Order of two Bloch levels at M in a hexagonal lattice with plane group p6mm

A particle in the infinite continuum has H = −∇² + V, with

V = 0.3 C₁ − 0.2 C₂ + 0.05 C₃
C₁ = cos x + cos y + cos(x − y)
C₂ = cos(2x − y) + cos(x − 2y) + cos(x + y)
C₃ = cos(4x − 3y) + cos(4x − y) + cos(3x − 4y) + cos(3x + y) + cos(x − 4y) + cos(x + 3y)

The coordinates are the phases bᵢ·r of the cell's reciprocal basis, so ∇² = ∂x² + ∂x∂y + ∂y², with energies in units of ħ²b₁²/2m. Reciprocal vectors G = (h, j) have integer entries, and |G|² = h² + hj + j².

At Bloch vector k = (1/2, 0), sector A is odd under (x, y) → (−x, −x + y) and (−x, −y). Sector B is even under (−x, −x + y) and (−x, −y). Bound their lowest levels, E_A and E_B, and Δ = E_B − E_A.

Bounds are rounded outwards (lower ones down, upper ones up). Percentages and bounds on Δ come from the printed numbers.

Term by term V ≥ −(0.3×3 + 0.2×3 + 0.05×6) = −1.8, and subdividing the cell proves V ≥ v = −1.21.

Sector A has symmetrized waves of kinetic energy 0.25, 1.75, 2.25, …, of which 20 are needed.

function | kinetic energy t | mean square
f₁ = sin(x/2) | 0.25 | 1/2
f₂ = sin(3x/2 − y) + sin(x/2 + y) | 1.75 | 1
f₃ = sin(3x/2) | 2.25 | 1/2
f₄ = sin(3x/2 − 2y) − sin(x/2 − 2y) | 3.25 | 1
f₅ = sin(5x/2 − y) + sin(3x/2 + y) | 4.75 | 1
f₆ = sin(5x/2 − 2y) + sin(x/2 + 2y) | 5.25 | 1
f₇ = sin(5x/2) | 6.25 | 1/2
f₈ = sin(5x/2 − 3y) − sin(x/2 − 3y) | 7.75 | 1
f₉ = sin(7x/2 − 2y) + sin(3x/2 + 2y) | 9.25 | 1
f₁₀ = sin(7x/2 − y) + sin(5x/2 + y) | 9.75 | 1
f₁₁ = sin(7x/2 − 3y) + sin(x/2 + 3y) | 10.75 | 1
f₁₂ = sin(5x/2 − 4y) − sin(3x/2 − 4y) | 12.25 | 1
f₁₃ = sin(7x/2 − 4y) − sin(x/2 − 4y) | 14.25 | 1
f₁₄ = sin(9x/2 − 2y) + sin(5x/2 + 2y) | 15.25 | 1
f₁₅ = sin(9x/2 − 3y) + sin(3x/2 + 3y) | 15.75 | 1
f₁₆ = sin(9x/2 − y) + sin(7x/2 + y) | 16.75 | 1
f₁₇ = sin(9x/2) | 20.25 | 1/2
f₁₈ = sin(9x/2 − 5y) − sin(x/2 − 5y) | 22.75 | 1
f₁₉ = sin(11x/2 − 2y) + sin(7x/2 + 2y) | 23.25 | 1
f₂₀ = sin(11x/2 − 4y) + sin(3x/2 + 4y) | 24.25 | 1

C₁f₁ = −(1/2) f₁ + (1/2) f₂ + (1/2) f₃
C₂f₁ = −(1/2) f₂ + (1/2) f₄ + (1/2) f₅
C₃f₁ = −(1/2) f₁₀ − (1/2) f₁₁ − (1/2) f₁₂ + (1/2) f₁₃ + (1/2) f₁₅ + (1/2) f₁₆
Vf₁ = −0.15 f₁ + 0.25 f₂ + 0.15 f₃ − 0.1 f₄ − 0.1 f₅ − 0.025 f₁₀ − 0.025 f₁₁ − 0.025 f₁₂ + 0.025 f₁₃ + 0.025 f₁₅ + 0.025 f₁₆
C₁f₂ = f₁ + f₃ + (1/2) f₄ + (1/2) f₅ + (1/2) f₆
C₂f₂ = −f₁ + (1/2) f₂ − (1/2) f₄ + f₇ + (1/2) f₈ + (1/2) f₉
C₃f₂ = −(1/2) f₆ − f₇ − (1/2) f₉ + (1/2) f₁₁ − (1/2) f₁₃ + (1/2) f₁₄ + f₁₇ + (1/2) f₁₈ + (1/2) f₁₉ + (1/2) f₂₀
Vf₂ = 0.5 f₁ − 0.1 f₂ + 0.3 f₃ + 0.25 f₄ + 0.15 f₅ + 0.125 f₆ − 0.25 f₇ − 0.1 f₈ − 0.125 f₉ + 0.025 f₁₁ − 0.025 f₁₃ + 0.025 f₁₄ + 0.05 f₁₇ + 0.025 f₁₈ + 0.025 f₁₉ + 0.025 f₂₀

So f₁ has energy θ = 0.25 − 0.15 = 0.1, and squared couplings (after normalization) w₂ = 0.25²×2 = 0.125, w₃ = 0.15² = 0.0225, w₄ = 0.1²×2 = 0.02, w₅ = 0.1²×2 = 0.02, w₁₀ = 0.025²×2 = 0.00125, w₁₁ = 0.025²×2 = 0.00125, w₁₂ = 0.025²×2 = 0.00125, w₁₃ = 0.025²×2 = 0.00125, w₁₅ = 0.025²×2 = 0.00125 and w₁₆ = 0.025²×2 = 0.00125. Orthogonal to f₁ and f₂, H ≥ t + v ≥ 2.25 − 1.21 = 1.04. So E = −0.014 is a lower bound if the Schur complement of H − E on f₁ and f₂ is nonnegative. Each other function lowers that by at most the product of its couplings over t + v − E, which leaves 1/2 × [[a, b], [b, c]], with
a = 0.114 − 0.0225/1.054 − 0.02/2.054 − 0.02/3.554 − 0.00125/8.554 − 0.00125/9.554 − 0.00125/11.054 − 0.00125/13.054 − 0.00125/14.554 − 0.00125/15.554 ≥ 0.0766
c = 3.328 − 0.09/1.054 − 0.125/2.054 − 0.045/3.554 − 0.03125/4.054 − 0.0625/5.054 − 0.02/6.554 − 0.03125/8.054 − 0.00125/9.554 − 0.00125/13.054 − 0.00125/14.054 − 0.0025/19.054 − 0.00125/21.554 − 0.00125/22.054 − 0.00125/23.054 ≥ 3.1414
|b| = |0.5 − 0.045/1.054 + 0.05/2.054 + 0.03/3.554 + 0.00125/9.554 + 0.00125/13.054| ≤ 0.4904
As a > 0 and ac ≥ b², E_A ≥ −0.014. From above, f₁ + u f₂ has energy (0.1 + u + 3.3 u²)/(1 + 2 u²), and u = −0.15 gives E_A ≤ 0.024.

Sector B starts at t = 0.25, 0.75, 1.75, …, of which 20 are needed.

function | t | mean square
g₁ = cos(x/2) | 0.25 | 1/2
g₂ = cos(x/2 − y) | 0.75 | 1/2
g₃ = cos(3x/2 − y) + cos(x/2 + y) | 1.75 | 1
g₄ = cos(3x/2) | 2.25 | 1/2
g₅ = cos(3x/2 − 2y) + cos(x/2 − 2y) | 3.25 | 1
g₆ = cos(5x/2 − y) + cos(3x/2 + y) | 4.75 | 1
g₇ = cos(5x/2 − 2y) + cos(x/2 + 2y) | 5.25 | 1
g₈ = cos(3x/2 − 3y) | 6.75 | 1/2
g₉ = cos(5x/2 − 3y) + cos(x/2 − 3y) | 7.75 | 1
g₁₀ = cos(7x/2 − 2y) + cos(3x/2 + 2y) | 9.25 | 1
g₁₁ = cos(7x/2 − y) + cos(5x/2 + y) | 9.75 | 1
g₁₂ = cos(7x/2 − 3y) + cos(x/2 + 3y) | 10.75 | 1
g₁₃ = cos(7x/2) | 12.25 | 1/2
g₁₄ = cos(5x/2 − 4y) + cos(3x/2 − 4y) | 12.25 | 1
g₁₅ = cos(7x/2 − 4y) + cos(x/2 − 4y) | 14.25 | 1
g₁₆ = cos(9x/2 − 2y) + cos(5x/2 + 2y) | 15.25 | 1
g₁₇ = cos(9x/2 − 3y) + cos(3x/2 + 3y) | 15.75 | 1
g₁₈ = cos(9x/2 − y) + cos(7x/2 + y) | 16.75 | 1
g₁₉ = cos(9x/2 − 4y) + cos(x/2 + 4y) | 18.25 | 1
g₂₀ = cos(7x/2 − 5y) + cos(3x/2 − 5y) | 19.75 | 1

C₁g₁ = (1/2) g₁ + g₂ + (1/2) g₃ + (1/2) g₄
C₂g₁ = (1/2) g₃ + (1/2) g₅ + (1/2) g₆
C₃g₁ = (1/2) g₁₁ + (1/2) g₁₂ + (1/2) g₁₄ + (1/2) g₁₅ + (1/2) g₁₇ + (1/2) g₁₈
Vg₁ = 0.15 g₁ + 0.3 g₂ + 0.05 g₃ + 0.15 g₄ − 0.1 g₅ − 0.1 g₆ + 0.025 g₁₁ + 0.025 g₁₂ + 0.025 g₁₄ + 0.025 g₁₅ + 0.025 g₁₇ + 0.025 g₁₈
C₁g₂ = g₁ + (1/2) g₃ + (1/2) g₅
C₂g₂ = (1/2) g₂ + g₄ + (1/2) g₇ + (1/2) g₈
C₃g₂ = (1/2) g₉ + (1/2) g₁₀ + g₁₃ + (1/2) g₁₆ + (1/2) g₁₉ + (1/2) g₂₀
Vg₂ = 0.3 g₁ − 0.1 g₂ + 0.15 g₃ − 0.2 g₄ + 0.15 g₅ − 0.1 g₇ − 0.1 g₈ + 0.025 g₉ + 0.025 g₁₀ + 0.05 g₁₃ + 0.025 g₁₆ + 0.025 g₁₉ + 0.025 g₂₀

Here θ = 0.25 + 0.15 = 0.4, and w₂ = 0.3² = 0.09, w₃ = 0.05²×2 = 0.005, w₄ = 0.15² = 0.0225, w₅ = 0.1²×2 = 0.02, w₆ = 0.1²×2 = 0.02, w₁₁ = 0.025²×2 = 0.00125, w₁₂ = 0.025²×2 = 0.00125, w₁₄ = 0.025²×2 = 0.00125, w₁₅ = 0.025²×2 = 0.00125, w₁₇ = 0.025²×2 = 0.00125 and w₁₈ = 0.025²×2 = 0.00125. Keeping g₁ and g₂, with E = 0.092 below 1.75 − 1.21:
a = 0.308 − 0.005/0.448 − 0.0225/0.948 − 0.02/1.948 − 0.02/3.448 − 0.00125/8.448 − 0.00125/9.448 − 0.00125/10.948 − 0.00125/12.948 − 0.00125/14.448 − 0.00125/15.448 ≥ 0.2563
c = 0.558 − 0.045/0.448 − 0.04/0.948 − 0.045/1.948 − 0.02/3.948 − 0.01/5.448 − 0.00125/6.448 − 0.00125/7.948 − 0.0025/10.948 − 0.00125/13.948 − 0.00125/16.948 − 0.00125/18.448 ≥ 0.3845
|b| = |0.3 − 0.015/0.448 + 0.03/0.948 + 0.03/1.948| ≤ 0.3136
As a > 0 and ac ≥ b², E_B ≥ 0.092. From above, g₁ + u g₂ has energy (0.4 + 0.6 u + 0.65 u²)/(1 + u²), and u = −0.67 gives E_B ≤ 0.201.

So far 0.068 ≤ Δ ≤ 0.215, which already puts A lower. Now let P project on a sector's n functions of least kinetic energy, listed above or not. Ritz's upper bound ignores the rest. Schur's lower bound keeps the couplings to them, but lowers V to −1.21 among them. Aronszajn's lowers W = V + 1.21 ≥ 0 to WP(PWP)⁻¹PW, and also bounds the second level, which Temple's inequality needs.

sector | n | Ritz (upper) | Schur | Aronszajn | Temple | (upper − best lower)/splitting | time
A | 1 | 0.10 | −0.13 | −0.10 | −0.19 | 139% | 4 ms
A | 3 | 0.019 | −0.010 | −0.008 | −0.033 | 19% | 3 ms
A | 7 | −0.0010 | −0.0023 | −0.0023 | −0.0087 | 0.90% | 4 ms
A | 16 | −0.00205 | −0.00216 | −0.00216 | −0.00310 | 0.077% | 5 ms
A | 36 | −0.00215393 | −0.00215395 | −0.00215395 | −0.00215427 | 1.4×10⁻⁵% | 7 ms
B | 1 | 0.40 | −0.56 | −0.50 | −16.10 | 626% | 4 ms
B | 3 | 0.198 | 0.094 | 0.108 | −0.069 | 63% | 4 ms
B | 7 | 0.1437 | 0.1413 | 0.1413 | 0.1155 | 1.7% | 4 ms
B | 16 | 0.14183 | 0.14157 | 0.14158 | 0.13583 | 0.17% | 4 ms
B | 36 | 0.14159208 | 0.14159201 | 0.14159201 | 0.14158889 | 4.9×10⁻⁵% | 7 ms

Hence 0.14374594 ≤ Δ ≤ 0.14374603, and A is lower. Among all the levels at this k (uncertified), E_A is band 1 and E_B is band 2.

First-order perturbation theory gives Δ = 0.3. Second order gives 0.1 − 0.125/1.5 − 0.0225/2 − 0.02/3 − 0.02/4.5 − 0.00125/9.5 − 0.00125/10.5 − 0.00125/12 − 0.00125/14 − 0.00125/15.5 − 0.00125/16.5 ≈ −0.0063 for A, which is provably too low, by about 2.9% of |Δ|. For B it gives 0.4 − 0.09/0.5 − 0.005/1.5 − 0.0225/2 − 0.02/3 − 0.02/4.5 − 0.00125/9.5 − 0.00125/10.5 − 0.00125/12 − 0.00125/14 − 0.00125/15.5 − 0.00125/16.5 ≈ 0.1937, which is provably too high, by about 36% of |Δ|.

Against E_A ≈ −0.0021539, at n = 7 the Ritz value, −0.0010466, is 0.0011073 too high and the Schur bound, −0.0022449, is 0.0000910 too low. The omitted part of the state has mean kinetic energy 11 and mean potential −0.4 (uncertified), where the bound assumes −1.21. Giving every omitted function the least of their kinetic energies, 7.75, makes the Schur bound −0.0029012, which multiplies its error by 8.2. Using the floor −1.8 instead makes the Schur bound −0.0023266, which multiplies its error by 1.9.